Three-index conditions on a few orbitals: H₃NS⁺ with N–H1 at 2.1 Å, (9e, 7o)

The model geometry is C3v, with these bond lengths in Å: N–S 1.80; each N–H 1.03. Angle: H1–N–H2 108°. From there N–H1 is set to 2.1 Å, the pieces moving rigidly. H is the Coulomb Hamiltonian of 9 electrons in the 7 natural orbitals of a ²A′ CASSCF/def2-SVP solution, with 8 inner orbitals (6 a′, 2 a″) kept full. This finite model is defined by its integrals in double precision, and its lower bounds say nothing about the continuum.

Orbitals (Cs labels; main atomic weights):
1 (a″): S 3p
2 (a′): S 3s
3 (a′): σ(N–S); N 2p 49%, S 3p 37%
4 (a′): σ(N–H1); N 2p 59%, S 3p 23%
5 (a′): nonbonding; H1 1s 60%, S 3p 39%
6 (a′): σ*(N–H1); S 3p 37%, N 2p 32%
7 (a′): σ*(N–S); S 3p 58%, N 2p 28%

The determinant Φ with occupations |2222100⟩ and unpaired spins up lies at −453.0379 hartree. E is H's lowest doublet eigenvalue, in millihartree (mEh) from there, and −E will be called the correlation energy. On which orbitals must T1 and T2′ be imposed to mend the DQG lower bound?

Energy bounds are rounded outwards (lower ones down, upper ones up). The gaps and percentages that follow come from the printed numbers.

⟨H⟩ is linear in the one- and two-electron density matrices (the moments), so its minimum under conditions that every state obeys is a lower bound, here certified in interval arithmetic. The minimizing moments are called the optimum. With annihilators a, occupations n = a†a and their total N, ⟨B†B⟩ ≥ 0 for any linear combination B of monomials aa (D), a†a† (Q) or a†a (G). For aaa (T1) or a†aa (T2), the three-electron terms cancel in ⟨B†B + BB†⟩ ≥ 0. T2′ is ⟨B†B + CC†⟩ ≥ 0, where C is of type a†aa and B adds single annihilators to it. With S_z = S = 1/2, the sum rules are ⟨X(N↑ − 5)⟩ = ⟨X(N↓ − 4)⟩ = ⟨XS₊⟩ = 0 for X = 1 or a†a.

Full CI (280 ²A′ functions) gives a state Ψ with the leading weights |2222100⟩ 0.818, |2221110⟩ 0.096, |2220120⟩ 0.051, |2211111⟩ 0.013, |2202102⟩ 0.0098, |2201112⟩ 0.0016 and occupations 1.997, 1.995, 1.956, 1.779, 1.000, 0.225, 0.047. Another doublet lies only about 10 mEh higher, so an optimum may resemble a mixture of states more than Ψ. Ψ proves E ≤ −123.795 and is numerically exact, so a lower bound's gap to that is its own slack. DQG gives E ≥ −134.39 in 1.1 s, a gap of 10.595 mEh, or 8.6% of the correlation energy.

Restricted to k orbitals, T1 and T2′ are matrices with one row for each operator, or C(2k,3) + 2k C(2k,2) + 2k rows. The DQG optimum, with (uncertified) occupations 1.843, 1.992, 1.944, 1.804, 1.069, 0.285, 0.063, violates them by over 10⁻⁵ on 10 of the 21 pairs, 33 of the 35 triples and 35 of the 35 quadruples of orbitals. An eigenvalue is the least value of a condition's mean square over B with coefficients of norm 1. Each line below adds the conditions on one of the most violated sets to DQG, or on all sets of a size at once, as separate matrices.
orbitals | rows | lowest eigenvalue | E ≥ | DQG gap closed
{4,7} | 32 | −0.0098 | −134.15 | 2.3%
{1,5} | 32 | −0.0086 | −134.26 | 1.2%
{4,5,6} | 116 | −0.023 | −132.73 | 16%
{1,5,6} | 116 | −0.014 | −134.04 | 3.3%
{3,4,7} | 116 | −0.012 | −133.55 | 7.9%
{1,4,5,6} | 288 | −0.034 | −132.63 | 17%
{3,4,5,6} | 288 | −0.025 | −131.98 | 23%
{4,5,6,7} | 288 | −0.024 | −131.86 | 24%
{2,4,5,6} | 288 | −0.023 | −132.57 | 17%
all pairs | 672 | – | −133.99 | 3.8%
all triples | 4060 | – | −131.69 | 25%

Now grow the best of those quadruples, 4 [σ(N–H1)], 5 [nonbonding], 6 [σ*(N–H1)] and 7 [σ*(N–S)], by adding each time the orbital that exposes the lowest eigenvalue. The DQG optimum violates T1 on the set. For B = a₆↓a₅↓a₄↓ (braces are anticommutators), {B†, B} = n₄↓n₅↓n₆↓ + (1−n₄↓)(1−n₅↓)(1−n₆↓) = 1 − n₄↓ − n₅↓ − n₆↓ + n₄↓n₅↓ + n₄↓n₆↓ + n₅↓n₆↓ has the mean 0.002 in Ψ, but −0.009 in that optimum.
The DQG optimum violates T2′ on the set. For B = a†₅↑a₆↓a₄↓, {B†, B} = n₄↓(1−n₅↑)n₆↓ + (1−n₄↓)n₅↑(1−n₆↓) = n₅↑ − n₄↓n₅↑ + n₄↓n₆↓ − n₅↑n₆↓ has the mean 0.002 in Ψ, but −0.010 in that optimum. With 288 rows on {4,5,6,7} (1.3 s), E ≥ −131.86: 24% of the DQG gap is closed.

Adding orbital 1, 2 or 3 would expose an eigenvalue of −0.0042, −0.0021 or −0.011, so 3 [σ(N–S)] is next. The previous optimum violates T1 on the enlarged set. For B = a₇↓a₄↓a₃↓, {B†, B} = n₃↓n₄↓n₇↓ + (1−n₃↓)(1−n₄↓)(1−n₇↓) = 1 − n₃↓ − n₄↓ − n₇↓ + n₃↓n₄↓ + n₃↓n₇↓ + n₄↓n₇↓ has the mean 0.001 in Ψ, but −0.003 in that optimum.
The previous optimum violates T2′ on the enlarged set. Take B₁ = a†₆↓a₇↑a₃↑ and B₂ = a†₅↓a₇↑a₃↑.
rounded mean of | Ψ | optimum
{B₁†, B₁} = n₃↑(1−n₆↓)n₇↑ + (1−n₃↑)n₆↓(1−n₇↑) = n₆↓ − n₃↑n₆↓ + n₃↑n₇↑ − n₆↓n₇↑ | 0.0028 | 0.0005
{B₂†, B₂} = n₃↑(1−n₅↓)n₇↑ + (1−n₃↑)n₅↓(1−n₇↑) | 0.0025 | 0.0001
{B₁†, B₂} = −[n₃↑n₇↑ − (1−n₃↑)(1−n₇↑)]a†₅↓a₆↓ = (1 − n₃↑ − n₇↑)a†₅↓a₆↓ | 0.0002 | 0.0027
In the last column the cross term's size exceeds the Cauchy–Schwarz limit √(0.0005×0.0001) = 0.0002. For B = B₁ − B₂, ⟨B†B + BB†⟩ = 0.0005 + 0.0001 − 2×0.0027 = −0.0048, against 0.0049 in Ψ. With 580 rows on {3,4,5,6,7} (2.5 s), E ≥ −128.55: 55% of the DQG gap is closed.

Adding orbital 1 or 2 would expose an eigenvalue of −0.0022 or −0.0051, so 2 [S 3s] is next. The previous optimum violates T1 on the enlarged set. Take B₁ = a₃↓a₂↓a₂↑, B₂ = a₃↓a₃↑a₂↓, B₃ = a₇↓a₇↑a₂↓ and B₄ = a₇↓a₇↑a₃↓.
rounded mean of | Ψ | optimum
{B₁†, B₁} = n₂↑n₂↓n₃↓ + (1−n₂↑)(1−n₂↓)(1−n₃↓) = 1 − n₂↑ − n₂↓ − n₃↓ + n₂↑n₂↓ + n₂↑n₃↓ + n₂↓n₃↓ | 0.9751 | 0.9742
{B₂†, B₂} = n₂↓n₃↑n₃↓ + (1−n₂↓)(1−n₃↑)(1−n₃↓) | 0.9671 | 0.9645
{B₃†, B₃} = n₂↓n₇↑n₇↓ + (1−n₂↓)(1−n₇↑)(1−n₇↓) | 0.0150 | 0.0145
{B₄†, B₄} = n₃↓n₇↑n₇↓ + (1−n₃↓)(1−n₇↑)(1−n₇↓) | 0.0021 | 0.0020
{B₁†, B₂} = −[n₂↓n₃↓ − (1−n₂↓)(1−n₃↓)]a†₂↑a₃↑ = (1 − n₂↓ − n₃↓)a†₂↑a₃↑ | 0.0004 | 0.0005
{B₁†, B₃} = −[n₂↓ + (1−n₂↓)]a†₂↑a†₃↓a₇↓a₇↑ = −a†₂↑a†₃↓a₇↓a₇↑ | 0.0009 | 0.0032
{B₁†, B₄} = [n₃↓ + (1−n₃↓)]a†₂↑a†₂↓a₇↓a₇↑ = a†₂↑a†₂↓a₇↓a₇↑ | −0.0280 | −0.0439
{B₂†, B₃} = [n₂↓ + (1−n₂↓)]a†₃↑a†₃↓a₇↓a₇↑ = a†₃↑a†₃↓a₇↓a₇↑ | −0.1106 | −0.1146
{B₂†, B₄} = [n₃↓ + (1−n₃↓)]a†₂↓a†₃↑a₇↓a₇↑ = a†₂↓a†₃↑a₇↓a₇↑ | 0.0003 | 0.0037
{B₃†, B₄} = [n₇↑n₇↓ − (1−n₇↑)(1−n₇↓)]a†₂↓a₃↓ = −(1 − n₇↑ − n₇↓)a†₂↓a₃↓ | −0.0006 | −0.0021
For B = B₁ + 2B₂ + 14B₃ + 18B₄, the last column gives ⟨B†B + BB†⟩ = 0.9742 + 4×0.9645 + 196×0.0145 + 324×0.0020 + 4×0.0005 + 28×0.0032 − 36×0.0439 − 56×0.1146 + 72×0.0037 − 504×0.0021 = −0.3762, against 1.0083 in Ψ.
The previous optimum violates T2′ on the enlarged set. Take B₁ = a†₂↓a₄↑a₂↑ and B₂ = a†₂↓a₅↑a₂↑.
rounded mean of | Ψ | optimum
{B₁†, B₁} = n₂↑(1−n₂↓)n₄↑ + (1−n₂↑)n₂↓(1−n₄↑) = n₂↓ − n₂↑n₂↓ + n₂↑n₄↑ − n₂↓n₄↑ | 0.0006 | 0.0008
{B₂†, B₂} = n₂↑(1−n₂↓)n₅↑ + (1−n₂↑)n₂↓(1−n₅↑) | 0.0005 | −0.0001
{B₁†, B₂} = [n₂↑(1−n₂↓) − (1−n₂↑)n₂↓]a†₄↑a₅↑ = (n₂↑ − n₂↓)a†₄↑a₅↑ | −0.0001 | −0.0008
The last column's −0.0001 for B₂ is already impossible, and the cross term makes it worse. For B = B₁ + B₂, ⟨B†B + BB†⟩ = 0.0008 − 0.0001 − 2×0.0008 = −0.0009, against 0.0009 in Ψ. With 1,024 rows on {2,3,4,5,6,7} (7.6 s), E ≥ −125.92: 80% of the DQG gap is closed.

Orbital 1 [S 3p] comes last. With 1,652 rows on {1,2,3,4,5,6,7} (12 s), E ≥ −124.394: 94% of the DQG gap is closed, and 0.599 mEh (0.48% of the correlation energy) is left.

So 5 of the 7 orbitals, with 35% of the rows, bring 58% of what all 7 gain.